Mean-field theory and entanglement in the XY model on a graph of six sites and seven bonds

Each site has a spin ½ with Pauli matrices X, Y, Z, and a string is a product of these. Is the lowest energy of a product of single-site states also a lower bound on the lowest eigenvalue E₀?
  (a) H = −X₁X₂ − 2X₂X₃ − 2X₂X₄ − 2X₂X₅ − 2X₃X₅ − 2X₄X₅ − X₅X₆ − 3Y₁Y₂ − 2Y₂Y₃ − 2Y₂Y₄ − 2Y₂Y₅ − 2Y₃Y₅ − 2Y₄Y₅ − 3Y₅Y₆
  (b) H = −X₁X₂ − 4X₂X₃ − 4X₂X₄ − X₂X₅ − 4X₃X₅ − 4X₄X₅ − X₅X₆ − 2Y₁Y₂ − 2Y₂Y₃ − 2Y₂Y₄ − 2Y₂Y₅ − 2Y₃Y₅ − 2Y₄Y₅ − 2Y₅Y₆

Bounds are rounded outwards (lower ones down, upper ones up). Percentages come from the rounded numbers as printed.

(a) Such a product, with Bloch vectors (xᵢ, yᵢ, zᵢ), has the energy E = −x₁x₂ − 2x₂x₃ − 2x₂x₄ − 2x₂x₅ − 2x₃x₅ − 2x₄x₅ − x₅x₆ − 3y₁y₂ − 2y₂y₃ − 2y₂y₄ − 2y₂y₅ − 2y₃y₅ − 2y₄y₅ − 3y₅y₆. Each vector has length at most 1, so with one Lagrange multiplier for each site,
  L = 3(x₁² + y₁²) + 9(x₂² + y₂²) + 4(x₃² + y₃²) + 4(x₄² + y₄²) + 9(x₅² + y₅²) + 3(x₆² + y₆²) ≤ 32,
and completing the squares gives
  2E + L = 3(y₁ − y₂)² + 3(−y₅ + y₆)² + (1/3)(3x₁ − x₂)² + (1/3)(−x₅ + 3x₆)² + (−x₂ + 2x₃ − x₅)² + (−x₂ + 2x₄ − x₅)² + (4/15)(5x₂ − 3x₅)² + (64/15)x₅² + (−y₂ + 2y₃ − y₅)² + (−y₂ + 2y₄ − y₅)² + 4(y₂ − y₅)².
So every product of single-site states, and every mixture of them, has E ≥ −16.

Now allow entanglement, and start from the uniform mixture with Y₁Y₂ = Y₂Y₃ = Y₂Y₄ = Y₂Y₅ = Y₅Y₆ = 1. With c = cos θ and s = sin θ, U = exp(iθG/2) has U†PU = cP + i·sPG if P anticommutes with G. Apply U in turn for
  G = Y₂X₃Z₅, c₁ = 40/41, s₁ = 9/41
  G = Z₂X₃Y₄, c₂ = 40/41, s₂ = 9/41
  G = X₄Z₅Y₆, c₃ = 40/41, s₃ = 9/41
  G = Z₂Y₃X₄, c₄ = 40/41, s₄ = 9/41
Only products of the fixed strings have nonzero means in the starting state, so ⟨X₁X₂⟩ = ⟨X₅X₆⟩ = 0, ⟨X₂X₃⟩ = s₂ = 9/41, ⟨X₂X₄⟩ = c₁s₄ = 360/1681, ⟨X₂X₅⟩ = s₁s₂c₃c₄ + s₃s₄ = 265761/2825761, ⟨X₃X₅⟩ = s₁c₃c₄ + s₂s₃s₄ = 9/41, ⟨X₄X₅⟩ = c₁s₃ = 360/1681, ⟨Y₁Y₂⟩ = c₂c₄ = 1600/1681, ⟨Y₂Y₃⟩ = ⟨Y₄Y₅⟩ = c₁c₄ = 1600/1681, ⟨Y₂Y₄⟩ = ⟨Y₃Y₅⟩ = c₂c₃ = 1600/1681, ⟨Y₂Y₅⟩ = c₁c₂c₃c₄ = 2560000/2825761, ⟨Y₅Y₆⟩ = c₁c₃ = 1600/1681. This gives ⟨H⟩ = −2·(9/41) − 2·(360/1681) − 2·(265761/2825761) − 2·(9/41) − 2·(360/1681) − 3·(1600/1681) − 2·(1600/1681) − 2·(1600/1681) − 2·(2560000/2825761) − 2·(1600/1681) − 2·(1600/1681) − 3·(1600/1681) ≤ −17.0600. That is 6.6% deeper than the bound on products. So mean-field theory gives no lower bound, and every ground state is entangled.

On any set of mutually anticommuting strings P, Σ⟨P⟩² ≤ 1, because the operator Σ⟨P⟩P has the mean Σ⟨P⟩² and squares to that same number. These inequalities can be added with weights. The weighted sets
  4 × {X₂X₃, Y₁Y₂}
  1 × {X₂X₄, Y₁Y₂}
  3 × {X₂X₄, Y₂Y₃}
  2 × {X₁X₂, Y₂Y₄}
  1 × {X₂X₃, Y₂Y₄}
  2 × {X₃X₅, Y₂Y₅}
  1 × {X₄X₅, Y₂Y₅}
  3 × {X₄X₅, Y₃Y₅}
  1 × {X₂X₅, Y₄Y₅}
  2 × {X₅X₆, Y₄Y₅}
  3 × {X₂X₅, Y₅Y₆}
  2 × {X₃X₅, Y₅Y₆}
add up to 2⟨X₁X₂⟩² + 5⟨X₂X₃⟩² + 4⟨X₂X₄⟩² + 4⟨X₂X₅⟩² + 4⟨X₃X₅⟩² + 4⟨X₄X₅⟩² + 2⟨X₅X₆⟩² + 5⟨Y₁Y₂⟩² + 3⟨Y₂Y₃⟩² + 3⟨Y₂Y₄⟩² + 3⟨Y₂Y₅⟩² + 3⟨Y₃Y₅⟩² + 3⟨Y₄Y₅⟩² + 5⟨Y₅Y₆⟩² ≤ 25. By Cauchy–Schwarz, with each squared coupling divided by its coefficient in that sum,
  ⟨H⟩² ≤ 25·(1/2 + 4/5 + 4/4 + 4/4 + 4/4 + 4/4 + 1/2 + 9/5 + 4/3 + 4/3 + 4/3 + 4/3 + 4/3 + 9/5) = 1205/3,
so all states have ⟨H⟩ ≥ −20.0417.

Hence −20.0417 ≤ E₀ ≤ −17.0600, a gap of 17% of the trial energy's depth below the spectrum's mean (at 0). Numerically (uncertified) E₀ ≈ −17.7378, so the lower bound has 77% of the slack.

(b) Here E = −x₁x₂ − 4x₂x₃ − 4x₂x₄ − x₂x₅ − 4x₃x₅ − 4x₄x₅ − x₅x₆ − 2y₁y₂ − 2y₂y₃ − 2y₂y₄ − 2y₂y₅ − 2y₃y₅ − 2y₄y₅ − 2y₅y₆. With
  L = (x₁² + y₁²) + 10(x₂² + y₂²) + 8(x₃² + y₃²) + 8(x₄² + y₄²) + 10(x₅² + y₅²) + (x₆² + y₆²) ≤ 38,
we have
  2E + L = (x₁ − x₂)² + (−x₅ + x₆)² + (y₁ − 2y₂)² + (−2y₅ + y₆)² + 2(−x₂ + 2x₃ − x₅)² + 2(−x₂ + 2x₄ − x₅)² + 5(x₂ − x₅)² + (1/2)(−y₂ + 4y₃ − y₅)² + (1/2)(−y₂ + 4y₄ − y₅)² + (1/5)(5y₂ − 3y₅)² + (16/5)y₅².
So every product of single-site states has E ≥ −19.

Now allow entanglement, and start from the uniform mixture with X₁X₂ = X₂X₃ = X₃X₅ = X₄X₅ = X₅X₆ = 1. Apply U in turn for
  G = X₃Z₅Y₆, c₁ = 40/41, s₁ = −9/41
  G = Y₁Z₂X₃, c₂ = 40/41, s₂ = −9/41
  G = Y₃Z₅X₆, c₃ = 40/41, s₃ = −9/41
  G = X₁Z₂Y₃, c₄ = 40/41, s₄ = −9/41
Then ⟨X₁X₂⟩ = c₄ = 40/41, ⟨X₂X₃⟩ = c₂c₃ = 1600/1681, ⟨X₂X₄⟩ = c₂c₄ = 1600/1681, ⟨X₂X₅⟩ = c₁c₂c₃c₄ = 2560000/2825761, ⟨X₃X₅⟩ = c₁c₄ = 1600/1681, ⟨X₄X₅⟩ = c₁c₃ = 1600/1681, ⟨X₅X₆⟩ = c₃ = 40/41, ⟨Y₁Y₂⟩ = −s₂ = 9/41, ⟨Y₂Y₃⟩ = −s₄ = 9/41, ⟨Y₂Y₄⟩ = ⟨Y₄Y₅⟩ = 0, ⟨Y₂Y₅⟩ = s₃s₄ = 81/1681, ⟨Y₃Y₅⟩ = −s₃ = 9/41, ⟨Y₅Y₆⟩ = −s₁ = 9/41. This gives ⟨H⟩ = −40/41 − 4·(1600/1681) − 4·(1600/1681) − 2560000/2825761 − 4·(1600/1681) − 4·(1600/1681) − 40/41 − 2·(9/41) − 2·(9/41) − 2·(81/1681) − 2·(9/41) − 2·(9/41) ≤ −19.9386. That is 4.9% deeper than the bound on products, so the ground state is entangled.

The weighted sets
  6 × {X₂X₃, Y₁Y₂}
  6 × {X₂X₄, Y₂Y₃}
  2 × {X₁X₂, Y₂Y₄}
  3 × {X₂X₃, Y₂Y₄}
  1 × {X₂X₅, Y₂Y₄}
  3 × {X₃X₅, Y₂Y₅}
  3 × {X₄X₅, Y₂Y₅}
  6 × {X₄X₅, Y₃Y₅}
  3 × {X₂X₄, Y₄Y₅}
  1 × {X₂X₅, Y₄Y₅}
  2 × {X₅X₆, Y₄Y₅}
  6 × {X₃X₅, Y₅Y₆}
add up to 2⟨X₁X₂⟩² + 9⟨X₂X₃⟩² + 9⟨X₂X₄⟩² + 2⟨X₂X₅⟩² + 9⟨X₃X₅⟩² + 9⟨X₄X₅⟩² + 2⟨X₅X₆⟩² + 6⟨Y₁Y₂⟩² + 6⟨Y₂Y₃⟩² + 6⟨Y₂Y₄⟩² + 6⟨Y₂Y₅⟩² + 6⟨Y₃Y₅⟩² + 6⟨Y₄Y₅⟩² + 6⟨Y₅Y₆⟩² ≤ 42. By Cauchy–Schwarz,
  ⟨H⟩² ≤ 42·(1/2 + 16/9 + 16/9 + 1/2 + 16/9 + 16/9 + 1/2 + 4/6 + 4/6 + 4/6 + 4/6 + 4/6 + 4/6 + 4/6) = 1673/3,
so all states have ⟨H⟩ ≥ −23.6150.

Hence −23.6150 ≤ E₀ ≤ −19.9386, a gap of 18% of the trial energy's depth below the spectrum's mean (at 0). Numerically E₀ ≈ −21.0677, so the lower bound has 69% of the slack.